Ground-state bootstrap of a double well coupled to two harmonic modes

On the whole of ℝ³, with ħ = 1, H = 0.5p_x² + 0.5p_y² + p_z² + V and
  V = 0.25(x² − 1)² + y² + 0.25x²y² + (z − y)².
Bound the ground energy E₀ on both sides.

Bounds, including derived ones, are rounded outwards (lower ones down, upper ones up). Widths, growth factors and percentages come from the printed numbers, and keep two significant digits.

Expanded, V = 0.25x⁴ + 0.25x²y² − 0.5x² + 2y² − 2yz + z² + 0.25. The ground state is invariant under x → −x and (y, z) → (−y, −z). The partial derivatives of V are
  V_x = x³ + 0.5xy² − x
  V_y = 0.5x²y + 4y − 2z
  V_z = −2y + 2z
Stationarity, ⟨[H, O]⟩ = 0, gives
  O = xp_x: ⟨p_x²⟩ = ⟨x⁴⟩ + 0.5⟨x²y²⟩ − ⟨x²⟩
  O = yp_y: ⟨p_y²⟩ = 0.5⟨x²y²⟩ + 4⟨y²⟩ − 2⟨yz⟩
  O = zp_z: ⟨p_z²⟩ = −⟨yz⟩ + ⟨z²⟩
  O = 2yp_z − zp_y: −0.5⟨x²yz⟩ − 4⟨y²⟩ + 2⟨z²⟩ = 0
So E₀ = ⟨ε⟩, with ε = 0.75x⁴ + 0.75x²y² − x² + 4y² − 4yz + 2z² + 0.25.

Every state has ⟨O†O⟩ ≥ 0, and the ground state also has ⟨O†[H, O]⟩ ≥ 0, as O cannot lower its energy. For O = ∂_x + W, with a polynomial W, these are ⟨P⟩ ≥ 0 and ⟨N⟩ ≥ 0, where
  P = xV_x + W² − W_x, N = ½V_xx − 2WV_x + 0.5W_x² + 0.5W_y² + W_z², and likewise in the other variables, with their own ⟨p²⟩ from above as the first term of P.

From below:
  O = ∂_x + 0.42x: P₁ = x⁴ + 0.5x²y² − 0.8236x² − 0.42
  O = ∂_y + 1.8y − 0.54z: P₂ = 0.5x²y² + 7.24y² − 3.944yz + 0.2916z² − 1.8
  O = ∂_z − 0.54y + 0.92z: P₃ = 0.2916y² − 1.9936yz + 1.8464z² − 0.92
  ε − 0.5P₁ − 0.5P₂ − P₃ = 0.25x⁴ + 0.25x²y² − 0.5882x² + 0.0884y² − 0.0344yz + 0.0078z² + 2.28
This equals 1.92 + 0.25x²y² + Σ vᵀGv, where the positive pivots of G's Gaussian elimination show that it is a sum of squares:
  v = (x², 1), G = [0.25, −0.2941; −0.2941, 0.36], pivots ≈ 0.25, 0.014
  v = (z, y), G = [0.0078, −0.0172; −0.0172, 0.0884], pivots ≈ 0.0078, 0.050
Hence E₀ ≥ 1.92.

From above:
  O = ∂_x + 2x: N₄ = −4x⁴ − 2x²y² + 5.5x² + 0.25y² + 1.5
  O = ∂_y + 2.2y: N₅ = −2.2x²y² + 0.25x² − 17.6y² + 8.8yz + 4.42
  O = ∂_z + z: N₆ = 4yz − 4z² + 2
  −ε − 0.2N₄ − 0.234N₅ − 0.508N₆ = 0.05x⁴ + 0.1648x²y² − 0.1585x² + 0.0684y² − 0.0912yz + 0.032z² − 2.60028
This equals −2.74 + 0.1648x²y² + Σ vᵀGv:
  v = (x², 1), G = [0.05, −0.07925; −0.07925, 0.13972], pivots ≈ 0.050, 0.014
  v = (z, y), G = [0.032, −0.0456; −0.0456, 0.0684], pivots ≈ 0.032, 0.0034
Hence E₀ ≤ 2.74.

Give weight 1 to x and y and weight 2 to z and each momentum. Both conditions, for all O up to a total weight, and stationarity, for products of two such O, form a semidefinite program in the moments. Its least and greatest ⟨H⟩ bound E₀, and its duals are checked exactly. The width between the bounds is relative to the zero-point energy, E₀ − min V ≈ 2.29.

constraints | free moments | lower | upper | width | seconds
⟨V⟩ with position moments only | 7 | 0 | none | — | 0.08
weight 2, without ⟨O†[H, O]⟩ ≥ 0 | 7 | 1.96 | none | — | 0.08
weight 2 (10 operators) | 7 | 1.96 | 2.57 | 0.27 | 0.1
weight 3 (22 operators) | 20 | 2.2890 | 2.354 | 0.028 | 0.2
weight 4 (49 operators) | 38 | 2.294520 | 2.29526 | 3.2×10⁻⁴ | 0.6
weight 5 (91 operators) | 81 | 2.29455193 | 2.2945535 | 6.9×10⁻⁷ | 5
weight 6 (168 operators) | 131 | 2.29455209 | 2.29455210 | 4.4×10⁻⁹ | 32

Trial states give E₀ ≤ 2.44 (Hartree product) and E₀ ≤ 2.29455211 (24 oscillator states a variable). The bootstrap's upper bound passes the first at weight 3.

With constraints left out at weight 4, each bound's distance from the opposite end of the best interval, [2.29455209, 2.29455210], grows by the factor in brackets:

restriction | lower | upper
momenta appear in no product | 2.2862 (×260) | 2.50 (×290)
no product of two momenta | 2.29419 (×11) | 2.2969 (×3.3)
no O above weight 2 mixes variables | 2.2867 (×240) | 2.320 (×36)
no O of weight 4 acts on y | 2.29435 (×6.3) | 2.311 (×23)
no O of weight 4 acts on z | 2.294503 (×1.5) | 2.2970 (×3.5)

The same constraints bound other means. The further columns are uncertified.

mean of | certified at weight 4 | a loose optimum at weight 2, without ⟨O†[H, O]⟩ ≥ 0 | Hartree product state
x² | [0.6235, 0.6248] | 1.180 | 0.63
y² | [0.30635, 0.30641] | 0.33 | 0.24
z² | [0.63825, 0.63829] | 0.65 | 0.50
x²y² | [0.18164, 0.18202] | 0 within 10⁻⁴ | 0.15
yz | [0.17439, 0.17444] | 0.19 | 0 within 10⁻⁴
x²z² | [0.39279, 0.39361] | not fixed | 0.32
x⁴ | [0.9698, 0.9722] | 1.392 | 0.99
p_x² | [0.4371, 0.4385] | 0.21 | 0.43

The loose optimum has ⟨x⁴⟩/⟨x²⟩² = 1.00, as if |x| took a single value, while the true ratio is in [2.484, 2.501]. The covariance of x² and y² is in [−0.00981, −0.00898], so they are anticorrelated. A Gaussian with variances 0.56, 0.24 and 0.5 gives E₀ ≤ 2.463, above the best upper bound by 7.4% of the zero-point energy.